Casimir bounds for Mn₁₂ as a cubane inside an eight-membered ring

Sites 1, 2, 3, 4 are Mn⁴⁺ (s = 3/2); sites 5…12 are Mn³⁺ (s = 2). H = Σ J Sᵢ·Sⱼ over 26 bonds (model values, cm⁻¹):
J = 80 on 1–5, 2–7, 3–9, 4–11
J = 20 on 1–2, 1–3, 1–4, 1–6, 1–12, 2–3, 2–4, 2–6, 2–8, 3–4, 3–8, 3–10, 4–10, 4–12
J = 5 on 5–6, 5–12, 6–7, 7–8, 8–9, 9–10, 10–11, 11–12
Bound E₀, the lowest of its 1.0×10⁸ energies, by splitting H into solvable pieces.

Bounds, including those in the coupled state's steps, are rounded outwards (lower ones down, upper ones up). Gaps, the slack and its shares come from the printed numbers.

If H is a sum of pieces, E₀ is at least the sum of their lowest eigenvalues. S(A) sums the spins on the sites A, so S(A)² = Σ s(s+1) + 2Σ Sᵢ·Sⱼ. Two such spins of sizes a and b, coupled to c (written a ⊗ b → c), have S(A)·S(B) = [c(c+1) − a(a+1) − b(b+1)]/2. Images are under the 8 symmetries generated by (2 4)(6 12)(7 11)(8 10) and (1 2)(3 4)(5 7)(8 12)(9 11).

Minimizing each bond, E₀ ≥ −6×20×(3/2)×(3/2 + 1) − 4×80×(3/2)×(2 + 1) − 8×20×(3/2)×(2 + 1) − 8×5×2×(2 + 1) = −2850. That would need S₁·S(2…6,12) = −3×3.75 − 3×4.5 = −24.75, below its minimum −17.25.

A star is a site with some of its neighbours. A linear program shares the couplings among stars:
  10 S₁·S(2,5,6,12) ≥ −10×(3/2)×(15/2 + 1) = −127.5 [8 images]
  5 S₅·S(1,6,12) ≥ −5×2×(11/2 + 1) = −65; likewise S₇·S(2,6,8), S₉·S(3,8,10) and S₁₁·S(4,10,12)
  10 S₁·S(3,5) ≥ −10×(3/2)×(7/2 + 1) = −67.5; likewise S₂·S(4,7), S₃·S(1,9) and S₄·S(2,11)
  45 S₁·S₅ ≥ −45×(3/2)×(2 + 1) = −202.5; likewise S₂·S₇, S₃·S₉ and S₄·S₁₁
Pairs in several pieces get their full J: 2×10 = 20 on 1–2, 1–3, 1–6; 45 + 3×10 + 5 = 80 on 1–5 (and pairs equivalent by symmetry). So E₀ ≥ −8×127.5 − 4×65 − 4×67.5 − 4×202.5 = −2360. No weights do better: ⟨Sᵢ·Sⱼ⟩ = −2.25 on 1–2, 1–3; −4.5 on 1–5; −3 on 1–6; −4.25 on 5–6 (and images) obeys all such inequalities at this energy. But it makes S(1,2,3,4)² = 15 + 2×(−6×2.25) = −12, below its minimum 0.

Adding triangles and tetrahedra:
  10 S(1,2,3,4)² ≥ 0
  15 S₁·S(5,6) ≥ −15×(3/2)×(4 + 1) = −112.5 [8 images]
  2.5 S(1,5,6)² ≥ 2.5×(1/2)×(3/2) = 1.875 [8 images]
  40 S₁·S₅ ≥ −40×(3/2)×(2 + 1) = −180; likewise S₂·S₇, S₃·S₉ and S₄·S₁₁
Pairs in several pieces get their full J: 40 + 2×15 + 2×5 = 80 on 1–5; 15 + 5 = 20 on 1–6 (and pairs equivalent by symmetry). Subtract the squares' s(s+1) terms, 60×3.75 + 40×6 = 465. So E₀ ≥ −8×112.5 + 8×1.875 − 4×180 − 465 = −2070. Bicliques such as S(1,2)·S(3,4,6) gain nothing.

S(A)², S(B)² and S(A)·S(B) commute, so mixed pieces are solvable too, bonded or not:
  7 S₁·S(2,3,5,6) + S(2,3,5,6)² is least at 3/2 ⊗ 5 → 7/2: 7×(−9) + 30 = −33 [8 images]
  −3 S(1,5)·S(2,3,4) + 27.5 S(1,5)² + 0.5 S(2,3,4)² is least at 1/2 ⊗ 3/2 → 2: −3×0.75 + 27.5×0.75 + 0.5×3.75 = 20.25 [4 images]
  3 S₁·S(2,5,6) + 0.5 S(2,5,6)² is least at 3/2 ⊗ 9/2 → 3: 3×(−8.25) + 0.5×24.75 = −12.375 [8 images]
  5 S₁·S(5,6,12) + S(5,6,12)² is least at 3/2 ⊗ 3 → 3/2: 5×(−6) + 12 = −18 [4 images]
  −2 S(1,6)·S(3,8) + S(1,6)² + S(3,8)² is least at 1/2 ⊗ 1/2 → 1: −2×0.25 + 0.75 + 0.75 = 1 [4 images]
  −S₁·S₉ ≥ −(3/2)×2 = −3; likewise S₂·S₁₁, S₃·S₅ and S₄·S₇
Pairs in several pieces get their full J: 2×7 + 2×3 + 2×2 + 2×1 − 2×3 = 20 on 1–2; 4×7 + 2×1 − 2×2 − 2×3 = 20 on 1–3; 55 + 2×7 + 5 + 2×3 = 80 on 1–5; 7 + 5 + 3 + 2×2 + 1 = 20 on 1–6; 2 + 1 − 3 = 0 on 1–7; 2 − 2 = 0 on 1–8, 6–8; 2×2 − 1 − 3 = 0 on 1–9; 2×2 + 1 = 5 on 5–6 (and pairs equivalent by symmetry). Subtract the squares' s(s+1) terms, 144×3.75 + 154×6 = 1464. So E₀ ≥ −8×33 + 4×20.25 − 8×12.375 − 4×18 + 4×1 − 4×3 − 1464 = −1826.

Any state's mean energy bounds E₀ from above. A collinear state with 3…7 down frustrates 1–2, 1–12, 2–8, 3–4, 5–6, 6–7, 8–9, 9–10, 10–11, 11–12 and gives −4×240 − 6×60 − 4×45 − 2×20 + 6×20 + 2×45 + 2×60 = −1210. In a coupled state Sᵢ acts as gᵢS(A) (projection theorem), with g = 1 at first. Joining A to B adds the energy K times the product S(A)·S(B), where K = Σ J gᵢgⱼ over the bonds between them:
  Align S(2,10) to 7/2: g = 3/7 for s = 3/2 and 4/7 for s = 2.
  Align S(4,8) to 7/2: g = 3/7 for s = 3/2 and 4/7 for s = 2.
  S₃ with S₉, 3/2 ⊗ 2 → 1/2: product (0.75 − 3.75 − 6)/2 = −4.5, K = 80, energy −360; g scales by (3.75 − 4.5)/0.75 = −1 and 2.
  S(2,10) with S₇, 7/2 ⊗ 2 → 3/2: product (3.75 − 15.75 − 6)/2 = −9, K = 80×(3/7) = 240/7, energy −2160/7; g scales by (15.75 − 9)/3.75 = 9/5 and −4/5.
  S(4,8) with S₁₁, 7/2 ⊗ 2 → 3/2: product (3.75 − 15.75 − 6)/2 = −9, K = 80×(3/7) = 240/7, energy −2160/7; g scales by (15.75 − 9)/3.75 = 9/5 and −4/5.
  S(4,8,11) with S₆, 3/2 ⊗ 2 → 7/2: product (15.75 − 3.75 − 6)/2 = 3, K = 0, energy 0; g scales by (3.75 + 3)/15.75 = 3/7 and 4/7.
  S₁ with S(3,9), 3/2 ⊗ 1/2 → 2: product (6 − 3.75 − 0.75)/2 = 0.75, K = 20×(−1) = −20, energy −15; g scales by (3.75 + 0.75)/6 = 3/4 and 1/4.
  S(2,7,10) with S₁₂, 3/2 ⊗ 2 → 7/2: product (15.75 − 3.75 − 6)/2 = 3, K = 0, energy 0; g scales by (3.75 + 3)/15.75 = 3/7 and 4/7.
  S(2,7,10,12) with S(4,6,8,11), 7/2 ⊗ 7/2 → 0: product (0 − 15.75 − 15.75)/2 = −15.75, K = 20×(81/245)×(81/245) + 2×20×(81/245)×(4/7) + 2×20×(81/245)×(108/245) + 2×5×(−12/35)×(4/7) + 2×5×(−12/35)×(108/245) > 12.1019, energy < −190.60.
  S(1,3,9) with S₅, 2 ⊗ 2 → 0: product (0 − 6 − 6)/2 = −6, K = 80×(3/4) = 60, energy −360.
So E₀ ≤ −2×360 − 2×2160/7 − 15 − 190.60 < −1542.7, with S = 0.

method | certified E₀ | relative gap to −1638.8
26 bonds | ≥ −2850.0 | 74%
+ 288 stars | ≥ −2360.0 | 44%
+ 17 triangles and tetrahedra | ≥ −2070.0 | 26%
+ 27 bicliques | ≥ −2070.0 | 26%
32 pieces as above | ≥ −1826.0 | 11%
best mixed pieces found on pairs, ≤ 6 connected sites, stars or bicliques (0.4 s) | ≥ −1802.0 | 10%
SDP, ⟨O†O⟩ ≥ 0 for O linear in the spins (13 moments, <0.1 s) | ≥ −2034.9 | 24%
SDP, O quadratic (330 moments, 1 s) | ≥ −1651.2 | 0.76%
collinear | ≤ −1210.0 | 26%
coupled | ≤ −1542.7 | 5.9%
matrix-product state (80 multiplets kept, S = 0, 8 s) | ≤ −1638.8 | 0

Uncertified ⟨Sᵢ·Sⱼ⟩, averaged over images, in the matrix-product state (coupled state in brackets): −0.17 (0.00) on 1–2, −1.55 (−1.24) on 1–3, −4.25 (−4.18) on 1–5, −1.89 (−1.32) on 1–6, 2.49 (1.37) on 5–6. The last split's slack, −1638.8 + 1826 = 187.2, divides among its pieces by how far their means in that state (from unrounded correlations) exceed their minima:
piece | mean | minimum | share with images
−3 S(1,5)·S(2,3,4) + 27.5 S(1,5)² + 0.5 S(2,3,4)² | 35.9 | 20.25 | 33%
7 S₁·S(2,3,5,6) + S(2,3,5,6)² | −26.3 | −33 | 29%
−2 S(1,6)·S(3,8) + S(1,6)² + S(3,8)² | 8.1 | 1 | 15%
5 S₁·S(5,6,12) + S(5,6,12)² | −12.4 | −18 | 12%
3 S₁·S(2,5,6) + 0.5 S(2,5,6)² | −10.25 | −12.375 | 9%
−S₁·S₉ | −2.18 | −3 | 2%